Partition function of an Ising spin glass on an antiprism over a 6-gon

Spins σ = ±1 on sites a to l have H = −ΣJσσ′ over 24 bonds.
J = 1: ac, ak, al, bd, cd, ce, de, df, ef, eg, fg, fh, gh, gi, hi, ij, kl
J = −1: ab, bc, bl, hj, ik, jk, jl
Bound ln Z at kT = 1.

Bounds are rounded outwards (lower ones down, upper ones up), and the gaps between them come from the printed numbers.

As a trial state, keep only the tree ab, ac, al, ce, de, ef, fg, gh, hi, jl, kl. Correlations multiply along it, with t = tanh(1) = 0.7616, so the other bonds' J⟨σσ⟩ are: ak via l, t²; bc via a, t²; bd via ace, −t⁴; bl via a, t²; cd via e, t²; df via e, t²; eg via f, t²; fh via g, t²; gi via h, t²; hj via gfecal, t⁷; ij via hgfecal, −t⁸; ik via hgfecal, −t⁸; jk via l, t². Gibbs–Bogoliubov adds (9t² − t⁴ + t⁷ − 2t⁸)/T to 12 ln 2 + 11 ln cosh(1), so ln Z ≥ 17.895. Retuning the tree's correlations gives 19.546, with fg moving most, to 0.99.

If a random tree contains each bond with probability ρ, then H is the mean of tree models with couplings J/ρ, and convexity bounds ln Z from above. With the three trees
ac, al, bd, ce, de, fh, gh, hj, ij, jk, kl
ak, bd, bl, cd, df, ef, fg, gh, hi, jk, jl
ab, al, bc, ce, df, ef, eg, fh, gi, ij, ik
equally likely, ln Z ≤ 12 ln 2 + 5 ln cosh(3) + 6 ln cosh(3/2) ≤ 24.998. Over all 248,832 spanning trees, ρ is the effective resistance: 31/72 on ab, al, bc, cd, de, ef, fg, gh, hi, ij, jk, kl; 35/72 on ac, ak, bd, bl, ce, df, eg, fh, gi, hj, ik, jl. That gives 24.838.

Any n sites can hold Σρ ≤ n − 1, and within that limit the best ρ evens out |J|/ρ. The densest part is the whole graph, with Σ|J| = 24 for eleven tree bonds. So ln Z ≤ 12 ln 2 + 11 ln cosh(24/11) ≤ 24.833, whatever the signs.

Splitting Z by the relative signs of some spins merges them into one, which feels the sum of their fields. Each line bounds one branch's ln Z with its own best ρ, after any constant ΣJσσ′/T among the merged spins.
b = c: field 2d + e − l; −1 + 11 ln 2 + 9 ln cosh(19/9) + ln cosh(2) ≤ 20.843
b = −c: field −2a − e − l; 1 + 11 ln 2 + 9 ln cosh(19/9) + ln cosh(2) ≤ 22.843
b = c = k: field a + 2d + e − i − j; −1 + 10 ln 2 + 7 ln cosh(16/7) + 2 ln cosh(3/2) ≤ 18.8624
b = c = −k: field −a + 2d + e + i + j − 2l; −1 + 10 ln 2 + 8 ln cosh(19/8) + ln cosh(2) ≤ 20.7803
b = −c = k: field −a − e − i − j; 1 + 10 ln 2 + 7 ln cosh(2) + 2 ln cosh(3/2) ≤ 18.9174
b = −c = −k: field −3a − e + i + j − 2l; 1 + 10 ln 2 + 2 ln cosh(3) + 6 ln cosh(13/6) + ln cosh(2) ≤ 22.7945
b = c = k = h: field a + 2d + e + f + g − 2j; −1 + 9 ln 2 + 4 ln cosh(5/2) + 2 ln cosh(2) + 2 ln cosh(3/2) ≤ 16.8535
b = c = k = −h: field a + 2d + e − f − g − 2i; −1 + 9 ln 2 + 5 ln cosh(13/5) + 3 ln cosh(4/3) ≤ 16.9222
b = c = −k = h: field −a + 2d + e + f + g + 2i − 2l; −1 + 9 ln 2 + 5 ln cosh(13/5) + 3 ln cosh(2) ≤ 18.7752
b = c = −k = −h: field −a + 2d + e − f − g + 2j − 2l; −1 + 9 ln 2 + 6 ln cosh(5/2) + 2 ln cosh(2) ≤ 18.7698
b = −c = k = h: field −a − e + f + g − 2j; 1 + 9 ln 2 + 6 ln cosh(2) + 2 ln cosh(3/2) ≤ 16.8993
b = −c = k = −h: field −a − e − f − g − 2i; 1 + 9 ln 2 + 4 ln cosh(9/4) + ln cosh(2) + 3 ln cosh(4/3) ≤ 16.9571
b = −c = −k = h: field −3a − e + f + g + 2i − 2l; 1 + 9 ln 2 + 2 ln cosh(3) + 4 ln cosh(9/4) + 2 ln cosh(2) ≤ 20.7786
b = −c = −k = −h: field −3a − e − f − g + 2j − 2l; 1 + 9 ln 2 + 3 ln cosh(3) + 5 ln cosh(2) ≤ 20.7914
The table sums Z over these branches and those of further splits, giving each its own retuned tree for the lower bound. The spins are picked greedily for the upper bound, in an untimed search. Gaps are relative to ln Z − 12 ln 2, which by enumeration is 11.857.
spins merged | ln Z ≥ | ln Z ≤ | gap | time
bc | 19.830 | 22.970 | 26% | 0.1 s
bck | 19.858 | 22.955 | 26% | 0.2 s
bckh | 20.152 | 21.640 | 13% | 0.4 s
bckhe | 20.156 | 21.050 | 7.5% | 0.5 s
bckhei | 20.163 | 20.236 | 0.62% | 1 s
bckheif | 20.169 | 20.206 | 0.31% | 1 s
bckheifl | 20.175 | 20.176 | 0.0084% | 0.2 s

Of twelve rings of 3 bonds, bcd and hij are frustrated; of twelve rings of 4 bonds, abdc, bced, ghji and hikj are frustrated. Enumeration gives the levels −18 (×8), −14 (×40), −10 (×200), −6 (×552), … and ln Z = 20.175. Bethe's choice ρ = 1 gives 18.729, which the bounds already show to be too low. At other temperatures, without branching, ln Z is bounded as follows.
T | tree ≥ | exact | reweighted ≤
4 | 8.87 | 9.19 | 9.88
2 | 11.43 | 11.94 | 13.87
1/2 | 37.38 | 38.08 | 48.70
1/4 | 73.38 | 74.08 | 96.70